Onsager's lower bound for Ts²⁵⁺

The tennessine ion Ts²⁵⁺ has 92 electrons and a fixed nucleus, with H = Σᵢ(−½∇ᵢ² − 117/rᵢ) + W (continuum, nonrelativistic, atomic units), where W sums 1/rᵢⱼ over 4186 pairs. Bound its lowest energy E by replacing W with a one-electron potential.

Bounds are rounded outwards (lower ones down, upper ones up). Gaps and percentages come from the printed numbers.

The Hartree–Fock determinant [Xe] 4f¹⁴ 5d¹⁰ 5f¹⁴ ¹S gives E ≤ −45183. Its repulsion, 14727, is a spherical Hartree energy of 15345 less X = 618 for exchange and self-interaction. Dropping W leaves hydrogenic shells with 2, 8, 18, 32 and 32 electrons, so E ≥ −117²(2/2 + 8/8 + 18/18 + 32/32 + 32/50) ≥ −63517.

Smear each electron into a unit cloud ∝ exp(−|x − xᵢ|²/s²). By Newton's theorem two clouds repel by at most 1/rᵢⱼ, and the 92 clouds minus any screening charge σ have positive Coulomb energy, a square that we drop. If σ is a sum of Gaussians with charges q and radii a,

W ≥ Σᵢu(rᵢ) − D,  u(r) = Σq erf(r/√(a² + s²))/r − 1/(√(2π)s),  D = ΣΣqq′/√(π(a² + a′²)).

The electrons are now independent, so E is at least the sum of the 92 lowest levels of −½∇² − 117/r + u, less D. One Gaussian, with q = 75.7, a = 0.17 and s = 0.042, makes u = 75.7 erf(r/√0.030664)/r − 1/(0.042√(2π)) and D = 75.7²/(0.17√(2π)) ≤ 13447.86. Sturm counts bound the levels from below, per electron: 1s² −6367.38, 2s² −1248.49, 2p⁶ −1244.11, 3s² −352.28, 3p⁶ −344.42, 3d¹⁰ −327.71, 4s² −125.62, 4p⁶ −118.97, 4d¹⁰ −104.52, 4f¹⁴ −79.11, 5s² −69.85, 5p⁶ −66.86, 5d¹⁰ −60.82, 5f¹⁴ −51.67, so E ≥ −33734.82 − 13447.86 ≥ −47183.

Mean radii run from 0.013 to 0.58, so let each electron take, at each r, the allowed s that makes u largest. Each row refits the parameters (the first four rows start from the later ones), and its gap is measured from −45183.

Gaussians in σ | total charge | allowed widths | E ≥ | gap | gap/X | seconds
1 | 75.7 | 0.042 | −47183 | 2000 | 3.24 | 0.5
5 | 92.41 | 0.034 | −46411 | 1228 | 1.99 | 0.7
4 | 92.2 | 0.02, 0.069 | −45997 | 814 | 1.32 | 0.7
5 | 92.37 | 0.016, 0.038, 0.1 | −45889 | 706 | 1.14 | 1
1 | 74 | all | −46840 | 1657 | 2.68 | 0.4
2 | 87.2 | all | −45916 | 733 | 1.19 | 0.6
3 | 90.9 | all | −45798 | 615 | 0.995 | 1
4 | 91.4 | all | −45784 | 601 | 0.972 | 2
5 | 91.7 | all | −45782 | 599 | 0.969 | 2

Of the first row's gap, more Gaussians alone remove 39%, free widths alone 17%, and both 70%.

With the single width 0.034, (q, a) = (0.81, 0.032), (4.2, 0.042), (11.1, 0.07), (32.8, 0.16), (43.5, 0.45) gives D ≤ 14674.28 and, per electron, the lower bounds 1s² −6258.23, 2s² −1177.59, 2p⁶ −1163.24, 3s² −338.86, 3p⁶ −326.66, 3d¹⁰ −299.26, 4s² −118.23, 4p⁶ −111.52, 4d¹⁰ −97.50, 4f¹⁴ −76.50, 5s² −51.78, 5p⁶ −48.68, 5d¹⁰ −42.60, 5f¹⁴ −34.42, so E ≥ −31736.46 − 14674.28 ≥ −46411.

The last row's (q, a) = (1.5, 0.012), (4.7, 0.031), (12.7, 0.074), (30.7, 0.17), (42.1, 0.44) gives D ≤ 15144.90 (the unrounded sum of self-energies near 74.8, 284, 870, 2212, 1607 and cross terms near 239, 287, 305, 162, 839, 942, 506, 2373, 1352, 3092). At a few radii, with one term for each Gaussian and the smeared electron's self-energy last, adding the terms as rounded:

r | best s | u(r) | screened charge 117 − ru
0.01 | 0.0093 | 97 + 159 + 191 + 203 + 108 − 43 = 715 | 109.9
0.03 | 0.015 | 49 + 123 + 180 + 201 + 108 − 27 = 634 | 98.0
0.1 | 0.033 | 15.0 + 46.9 + 116.7 + 179.9 + 105.8 − 12.1 = 452.2 | 71.8
0.3 | 0.081 | 5.0 + 15.7 + 42.3 + 99.9 + 92.2 − 4.9 = 250.2 | 41.9
1 | 0.33 | 1.50 + 4.70 + 12.70 + 30.70 + 41.67 − 1.21 = 90.06 | 26.9

Its lowest levels, beside those of the bare nucleus:

subshell | electrons | −117²/2n² | level ≥ | running sum
1s | 2 | −6845 | −6142.27 | −12284.54
2s | 2 | −1711 | −1144.17 | −14572.88
2p | 6 | −1711 | −1118.49 | −21283.82
3s | 2 | −761 | −331.39 | −21946.60
3p | 6 | −761 | −317.64 | −23852.44
3d | 10 | −761 | −291.33 | −26765.74
4s | 2 | −428 | −112.30 | −26990.34
4p | 6 | −428 | −105.31 | −27622.20
4d | 10 | −428 | −91.95 | −28541.70
4f | 14 | −428 | −72.99 | −29563.56
5s | 2 | −274 | −44.58 | −29652.72
5p | 6 | −274 | −41.35 | −29900.82
5d | 10 | −274 | −35.34 | −30254.22
5f | 14 | −274 | −27.33 | −30636.84

So E ≥ −30636.84 − 15144.90 ≥ −45782, and the gap of 599 is 1.3% of the upper bound's size and 4.1% of the repulsion. Deleting each Gaussian in turn, without refitting, costs 74, 353, 1206, 2945 and 1805.

Evaluating each step in the determinant splits the gap (uncertified):

source | first row | last row
smearing | 775 | 261
square: clouds about their mean | 480 | 333
square: that mean minus σ | 658 | 1
the rest: orbital relaxation, mesh and rounding | 87 | 4

The hole energy, u minus the potential of σ, stands in for exchange. Per electron:

orbital | ⟨r⟩ | s there | exchange | hole energy | ratio
1s | 0.013 | 0.010 | −41.5 | −63.2 | 1.5
2s | 0.054 | 0.022 | −17.7 | −30.6 | 1.7
2p | 0.045 | 0.019 | −17.7 | −33.9 | 1.9
3s | 0.13 | 0.039 | −9.49 | −17.1 | 1.8
3p | 0.12 | 0.037 | −9.37 | −18.0 | 1.9
3d | 0.11 | 0.035 | −9.28 | −19.0 | 2.0
4s | 0.27 | 0.073 | −5.24 | −9.63 | 1.8
4p | 0.26 | 0.070 | −5.09 | −9.87 | 1.9
4d | 0.25 | 0.068 | −4.85 | −10.1 | 2.1
4f | 0.23 | 0.063 | −4.54 | −10.3 | 2.3
5s | 0.51 | 0.14 | −2.81 | −5.22 | 1.9
5p | 0.52 | 0.14 | −2.67 | −5.18 | 1.9
5d | 0.54 | 0.14 | −2.39 | −4.99 | 2.1
5f | 0.58 | 0.16 | −1.91 | −4.59 | 2.4

Summed over the determinant's electrons, hole energies overshoot exchange by 43, 123, 164, 171 and 83 in shells n = 1, 2, 3, 4 and 5. The gap is 23 times the 5f orbital's binding energy, 25.8, far too coarse for ionization energies.